63 particles with the Gaussian core exp(−2r²) in a periodic 2D cell

63 identical classical particles lie in a periodic cell of area 63, which is a square. They and their images interact by v(r) = exp(−2r²). Enclose e₀, the least value of the energy per particle e.

Bounds, including those on the frustration, are rounded outwards (lower ones down, upper ones up). Gaps come from the printed bounds.

The edges are 7.937, 7.937, and the wave exp(2πik·x) with indices (n₁ n₂) has k² = q/63, where q = n₁² + n₂². Take Ewald's split v = s + w with w = v and s = 0, as this Gaussian is wide, and let a hat denote the Fourier transform. Then e = b + ½ Σ s(r) + ½ Σ m ŵ(k). The first sum is over a particle's partners and images, averaged over particles, and the second over k ≠ 0, with m = |Σ exp(2πik·x)|²/3969. The constant is b = [ŵ(0) − w(0)]/2 = 0.285398. Both sums are nonnegative, so e₀ ≥ 0.2853.

A Bravais lattice fits if its reciprocal basis has integer indices with determinant ±63. The best found are:
basis | q | first three r (partners) | ½ Σ m ŵ | e, at most
(4 −7) (5 7) | 65, 74 | 1.016 (2), 1.084 (2), 1.134 (2) | 0.01719 | 0.30259
(5 −6) (8 3) | 61, 73 | 0.984 (2), 1.076 (2), 1.195 (2) | 0.01974 | 0.30514
(1 8) (8 1) | 65, 65 | 1.016 (4), 1.247 (2), 1.604 (2) | 0.02005 | 0.30545
(3 7) (9 0) | 58, 81 | 0.959 (2), 1.134 (2), 1.162 (2) | 0.02149 | 0.30689
None of 304 numerical descents beats the first.

Following Delsarte and Yudin, move a function g(x) = Σ g_k cos(2πk·x)/63 from the first sum to the second. Both stay nonnegative if g lies below s summed over images and g_k ≥ −ŵ(k), and the bound rises by [g₀ − g(0)]/2. Linear programs find g, and Taylor bounds on boxes prove the inequality. Gaps are relative to the 0.0172 between b and the upper bound. Unused waves have g_k = 0, so their ½ Σ m ŵ is dropped, which is listed for the best trial on the same scale. The relaxed (dual) optimum can give an unused wave an impossible m ≤ −0.002, and the first with k² < 5.5 is named.
q up to | waves | lower bound | gap | dropped | violated | seconds
20 | 68 | no gain | – | 100% | m(5 3) = −0.014 | 0.03
41 | 136 | no gain | – | 100% | m(8 3) = −0.016 | 0.03
68 | 220 | no gain | – | 44% | m(7 6) = −0.017 | 0.04
137 | 436 | 0.30105 | 9.0% | under 0.1% | m(12 0) = −0.14 | 0.4
208 | 664 | 0.30150 | 6.3% | under 0.1% | m(13 7) = −0.082 | 0.96
317 | 996 | 0.30153 | 6.2% | under 0.1% | m(16 8) = −0.034 | 1.5
So 0.30153 ≤ e₀ ≤ 0.30259.

Some waves of the best certificate, with m averaged over those related by symmetry (uncertified; 0 means zero within the solvers' tolerance):
indices | number | q | k | ŵ | ŵ + g_k | m, relaxed | m, trial
(1 0) | 4 | 1 | 0.126 | 1.45 | 1.31 | 0 | 0
(1 1) | 4 | 2 | 0.178 | 1.34 | 1.21 | 0 | 0
(2 0) | 4 | 4 | 0.252 | 1.15 | 1.02 | 0 | 0
(5 5) | 4 | 50 | 0.891 | 0.0313 | 0.0104 | 0 | 0
(6 4) | 8 | 52 | 0.909 | 0.0267 | 0.00794 | 0 | 0
(7 2) | 8 | 53 | 0.917 | 0.0247 | 0.00684 | 0 | 0
(7 3) | 8 | 58 | 0.959 | 0.0167 | 0.00293 | 0 | 0
(6 5) | 8 | 61 | 0.984 | 0.0132 | 0.0016 | 0 | 0
(8 0) | 4 | 64 | 1.008 | 0.0104 | 0.00025 | 0 | 0
(7 4) | 8 | 65 | 1.016 | 0.00966 | 0.00037 | 0 | 0.25
(8 1) | 8 | 65 | 1.016 | 0.00966 | 2.1×10⁻⁵ | 0 | 0
(8 2) | 8 | 68 | 1.039 | 0.00764 | 0 | 0.18 | 0
(6 6) | 4 | 72 | 1.069 | 0.00558 | 0 | 0.28 | 0
(8 3) | 8 | 73 | 1.076 | 0.00516 | 0 | 0.19 | 0
(7 5) | 8 | 74 | 1.084 | 0.00477 | 0 | 0.11 | 0.25
(8 4) | 8 | 80 | 1.127 | 0.00298 | 0 | 0.024 | 0
(9 0) | 4 | 81 | 1.134 | 0.00276 | 0 | 0.12 | 0.50
(9 1) | 8 | 82 | 1.141 | 0.00255 | 0 | 0.048 | 0
(7 6) | 8 | 85 | 1.162 | 0.00202 | 0.00043 | 0 | 0
(9 2) | 8 | 85 | 1.162 | 0.00202 | 6.7×10⁻⁵ | 0 | 0
Over all waves, and from unrounded values, the trial's ½ Σ (ŵ + g_k) m is 46% of the gap, with 35% from (7 4), and its pairs' s − g is the rest.

The infinite triangular crystal has e = 0.301194. This cell provably frustrates it, by between 0.00033 and 0.0014 per particle.